A sum of squares for the transverse-field Ising model on an open chain of five sites

Each site has a spin ½ with Pauli matrices X, Y, Z, and a string is a product of these. Enclose the lowest eigenvalue E₀ of
  (a) H = −4Z₁Z₂ − 4Z₂Z₃ − 4Z₃Z₄ − 4Z₄Z₅ − X₁ − X₂ − X₃ − X₄ − X₅
  (b) H = 3Z₁Z₂ − Z₂Z₃ − Z₃Z₄ + 3Z₄Z₅ − 4X₁ − 2X₂ − X₃ − 2X₄ − 4X₅

Bounds are rounded outwards (lower ones down, upper ones up). Unless stated otherwise, percentages come from the rounded numbers as printed.

(a) Giving each term its own lowest eigenvalue, E₀ ≥ −21. The aim is to write the energy as a constant plus squares A†A, whose means cannot be negative. H is unchanged by the site permutation (1 5)(2 4). Average the ground state over the group that this generates, and write ≃ between operators that then have equal means. Then H ≃ −8Z₁Z₂ − 8Z₂Z₃ − 2X₁ − 2X₂ − X₃. In A†A, two strings with real coefficients leave a cross term only if they commute, and a relative factor i reverses that. Take
  A₁ = 8 − 4Z₁Z₂ − 3Z₂Z₃ − X₁ − X₂ + iY₃Z₄
    A₁†A₁ = 92 − 64Z₁Z₂ − 48Z₂Z₃ − 16X₁ − 16X₂ + 24Z₁Z₃ + 6X₁Z₂Z₃ − 6Z₂X₃Z₄ + 2X₁X₂
  A₂ = 4 − 3Z₂Z₃ − 5X₃ − 5iY₃Z₄
    A₂†A₂ = 75 − 24Z₂Z₃ − 40X₃ + 30Z₂X₃Z₄ − 50Z₃Z₄ ≃ 75 − 74Z₂Z₃ − 40X₃ + 30Z₂X₃Z₄
  A₃ = 3 + iZ₃Y₄ − iY₄Z₅ + iZ₄Y₅ − 3Z₃Z₅
    A₃†A₃ = 21 − 20Z₃Z₅ − 2X₄X₅ − 6Z₃Z₄X₅ ≃ 21 − 20Z₁Z₃ − 2X₁X₂ − 6X₁Z₂Z₃
Let W = 5A₁†A₁ + A₂†A₂ + 5A₃†A₃, and compare it with the energy term by term:
operator | coefficient in W | in 40H
Z₁Z₂ | 5·(−64) = −320 | −320
Z₂Z₃ | 5·(−48) − 74 = −314 | −320
X₁ | 5·(−16) = −80 | −80
X₂ | 5·(−16) = −80 | −80
X₃ | −40 | −40
Z₁Z₃ | 5·24 + 5·(−20) = 20 | 0
X₁Z₂Z₃ | 5·6 + 5·(−6) = 0 | 0
Z₂X₃Z₄ | 5·(−6) + 30 = 0 | 0
X₁X₂ | 5·2 + 5·(−2) = 0 | 0
1 | 5·92 + 75 + 5·21 = 640 | 0
So 40H ≃ W − 640 − 6Z₂Z₃ − 20Z₁Z₃. As ⟨W⟩ ≥ 0 and no string's mean exceeds 1 in size, E₀ ≥ (−640 − 6 − 20)/40 = −16.65.

For an upper bound, take these blocks side by side (unnormalized, with Z = 1 on ↑):
  |↑↓↓⟩ + 7|↓↓↓⟩ on sites 1, 2 and 3, with ⟨X₁⟩ = 7/25, ⟨X₂⟩ = ⟨X₃⟩ = 0, ⟨Z₃⟩ = −1, ⟨Z₁Z₂⟩ = 24/25, ⟨Z₂Z₃⟩ = 1
  |↓↑⟩ + 7|↓↓⟩ on sites 4 and 5, with ⟨X₄⟩ = 0, ⟨Z₄⟩ = −1, ⟨X₅⟩ = 7/25, ⟨Z₄Z₅⟩ = 24/25
A term's mean is the product of its parts' means in the blocks. This gives ⟨H⟩ = −4·(24/25) − 4 − 4·(−1)·(−1) − 4·(24/25) − 7/25 − 7/25 = −16.24.

Hence −16.65 ≤ E₀ ≤ −16.24, a gap of 2.5% of the trial energy's depth below the spectrum's mean (at 0). Numerically (uncertified) E₀ ≈ −16.4434, so the lower bound has 50% of the slack. Of the unrounded lower bound's slack in the ground state, in shares rounded to add up, the squares in turn hold 67%, 9%, 13%, and the leftover terms 11%.

(b) Term by term, E₀ ≥ −21. Average as before. Then H ≃ 6Z₁Z₂ − 2Z₂Z₃ − 8X₁ − 4X₂ − X₃. Take
  A₁ = 6 − 2Z₃Z₄ + 3Z₄Z₅ − X₃ − 4X₄
    A₁² = 66 − 24Z₃Z₄ + 36Z₄Z₅ − 12X₃ − 48X₄ − 12Z₃Z₅ − 6X₃Z₄Z₅ + 8X₃X₄ ≃ 66 − 24Z₂Z₃ + 36Z₁Z₂ − 12X₃ − 48X₂ − 12Z₁Z₃ − 6Z₁Z₂X₃ + 8X₂X₃
  A₂ = 3Z₁Z₂ − 4X₂ + 6X₃ + 2iY₃Z₄
    A₂†A₂ = 65 + 36Z₁Z₂X₃ − 48X₂X₃ − 24Z₃Z₄ ≃ 65 + 36Z₁Z₂X₃ − 48X₂X₃ − 24Z₂Z₃
  A₃ = Z₃ + 3Z₄ + 9Z₅ − 8iY₅
    A₃†A₃ = 155 + 6Z₃Z₄ + 18Z₃Z₅ + 54Z₄Z₅ − 144X₅ ≃ 155 + 6Z₂Z₃ + 18Z₁Z₃ + 54Z₁Z₂ − 144X₁
Let W = 6A₁² + A₂†A₂ + 4A₃†A₃:
operator | in W | in 72H
Z₁Z₂ | 6·36 + 4·54 = 432 | 432
Z₂Z₃ | 6·(−24) − 24 + 4·6 = −144 | −144
X₁ | 4·(−144) = −576 | −576
X₂ | 6·(−48) = −288 | −288
X₃ | 6·(−12) = −72 | −72
Z₁Z₃ | 6·(−12) + 4·18 = 0 | 0
Z₁Z₂X₃ | 6·(−6) + 36 = 0 | 0
X₂X₃ | 6·8 − 48 = 0 | 0
1 | 6·66 + 65 + 4·155 = 1081 | 0
So 72H ≃ W − 1081. As ⟨W⟩ ≥ 0, E₀ ≥ −1081/72 ≥ −15.0139.

For an upper bound, start from the state with X₁ = X₂ = X₃ = X₄ = X₅ = 1. With c = cos θ and s = sin θ, U = exp(iθG/2) has U†PU = cP + i·sPG if P anticommutes with G. Apply U in turn for
  G = Y₁Z₂, c₁ = 15/17, s₁ = −8/17
  G = Z₄Y₅, c₂ = 15/17, s₂ = −8/17
  G = Z₂Y₃, c₃ = 12/13, s₃ = 5/13
  G = Y₃Z₄, c₄ = 24/25, s₄ = 7/25
Only products of the fixed strings have nonzero means in the starting state, so ⟨Z₁Z₂⟩ = s₁ = −8/17, ⟨Z₂Z₃⟩ = s₃c₄ = 24/65, ⟨Z₃Z₄⟩ = c₃s₄ = 84/325, ⟨Z₄Z₅⟩ = s₂ = −8/17, ⟨X₁⟩ = c₁ = 15/17, ⟨X₂⟩ = c₁c₃ = 180/221, ⟨X₃⟩ = c₃c₄ = 288/325, ⟨X₄⟩ = c₂c₄ = 72/85, ⟨X₅⟩ = c₂ = 15/17. This gives ⟨H⟩ = 3·(−8/17) − 24/65 − 84/325 + 3·(−8/17) − 4·(15/17) − 2·(180/221) − 288/325 − 2·(72/85) − 4·(15/17) ≤ −14.7192.

Hence −15.0139 ≤ E₀ ≤ −14.7192, a gap of 2.0% of the trial energy's depth below the spectrum's mean (at 0). Numerically E₀ ≈ −14.7876, so the lower bound has 77% of the slack. The squares hold 61%, 17%, 22%.